Casimir inequalities for a spin-(½, 3/2, ½) Heisenberg strip with three sites and two octagons per cell

Each cell n ∈ ℤ has spins aₙ, bₙ and cₙ of lengths ½, 3/2 and ½ (ħ = 1), and

H = Σₙ [aₙ·bₙ + bₙ·cₙ₊₁ + aₙ·cₙ + 2 cₙ·aₙ₊₂].

Bound the ground-state energy per cell, e, in exact rationals by adding angular momenta.

Bounds and percentage ranges are rounded outwards (lower ends down, upper ends up), but a fraction's decimal after ≈ is rounded to the nearest. The gap and percentages come from the printed bounds.

Averaged over n, let x = ⟨aₙ·bₙ + bₙ·cₙ₊₁⟩/2, y = ⟨aₙ·cₙ⟩ and z = ⟨cₙ·aₙ₊₂⟩, so that e = 2x + y + 2z. A block here is two groups of spins, with one coupling inside each and one between them. The pairs in a group of total length A add up to [A(A + 1) − Σs(s + 1)]/2, and groups of lengths A ≥ B have a scalar product in [−B(A + 1), AB]. A block's lowest level, averaged over its images under the lattice's symmetries, is a linear inequality on the means, and a linear program combines these.

Single bonds give x ≥ −5/4, y ≥ −3/4 and z ≥ −3/4, so e ≥ −5/2 − 3/4 − 3/2 = −19/4 = −4.75.

Blocks of three spins:
- a₁·(b₁ + c₁) ≥ −½×(2 + 1), so x + y ≥ −3/2 (the last optimum had −2).
- a₃·(c₁ + b₃) ≥ −½×(2 + 1), so x + z ≥ −3/2 (was −2).
- c₁·(a₁ + a₃) ≥ −½×(1 + 1), so y + z ≥ −1 (was −3/2).
Then e = (1/2)(x + y) + (3/2)(x + z) + (1/2)(y + z) ≥ −3/4 − 9/4 − 1/2 = −7/2 = −3.5. An optimal point is x = −1, y = −1/2, z = −1/2.

Blocks of four spins:
- a₃·(c₁ + b₃ + c₃) ≥ −½×(5/2 + 1), so x + y + z ≥ −7/4 (was −2).
Then e = (x + y + z) + (x + z) ≥ −7/4 − 3/2 = −13/4 = −3.25. An optimal point is x = −3/4, y = −1/4, z = −3/4. Such blocks of five or six gain nothing in x, y and z alone.

All two-group blocks of up to six among nine consecutive spins (ordered a₁, b₁, c₁, a₂, …), with 17 unknowns, stay at −13/4.

From above, take products of blocks in which two groups at full length are coupled to their least total spin. The projection theorem gives the moments, and a bond between blocks has their product. Periods of 1, 2 and 3 cells were searched.
- Single spins, repeated every two cells: point a₁, b₂, c₂ up and b₁, c₁, a₂ down. Then x = −3/4, y = −1/4 and z = −1/4, so e ≤ −9/4 = −2.25.
- Pairs, repeated every two cells: couple b₁ with c₂ to total spin 1, pointing down, so that ⟨b₁·c₂⟩ = −5/4, ⟨bᶻ₁⟩ = −5/4 and ⟨cᶻ₂⟩ = 1/4; likewise b₂ with a₂, pointing up; point a₁ up and c₁ down. Then x = (−2×5/8 − 2×5/4)/4 = −15/16, y = (−1/4 − 1/16)/2 = −5/32 and z = (−1/4 − 1/16)/2 = −5/32, so e ≤ −75/32 ≈ −2.3438.
- Up to five spins, repeated every two cells: couple c₁ + b₃ (spin 2) with a₃ to total spin 3/2, pointing up, so that ⟨c₁·a₃⟩ = −3/8, ⟨a₃·b₃⟩ = −9/8, ⟨cᶻ₁⟩ = 9/20, ⟨bᶻ₃⟩ = 27/20 and ⟨aᶻ₃⟩ = −3/10; likewise c₂ + b₄ with a₄, pointing down. Then x = (−2×9/8 − 2×243/400)/4 = −693/800, y = −27/200 and z = −3/8, so e ≤ −1047/400 = −2.6175.

Numerically, locally translation-invariant density matrices on 9 spins certify e ≥ −3.119 (2 s for the best cluster tried), and a matrix-product state of bond dimension 32 certifies e ≤ −3.020 (2 s). The gap between the rational bounds −13/4 and −1047/400 is 0.633, about 21% of |e| ≈ 3.020. By the numerical bounds, the rational lower bound's own error is 20 to 37% of that gap.

The matrix-product state has x = −1.057, y = −0.209 and z = −0.349 (uncertified). Its excess over −13/4, which includes its own error, is the sum of each inequality's slack times its multiplier:

inequality | slack | multiplier | product
x + y + z ≥ −7/4 | 0.135 | 1 | 0.135
x + z ≥ −3/2 | 0.094 | 1 | 0.094

These products, from the rounded means, add up to 0.229.

With coupling J on the z bonds, e = 2x + y + Jz. The inequalities above give:

J | optimal x, y, z | e ≥
0 to 2 | −5/4, −1/4, −1/4 | −11/4 − (1/4)J
2 to 4 | −3/4, −1/4, −3/4 | −7/4 − (3/4)J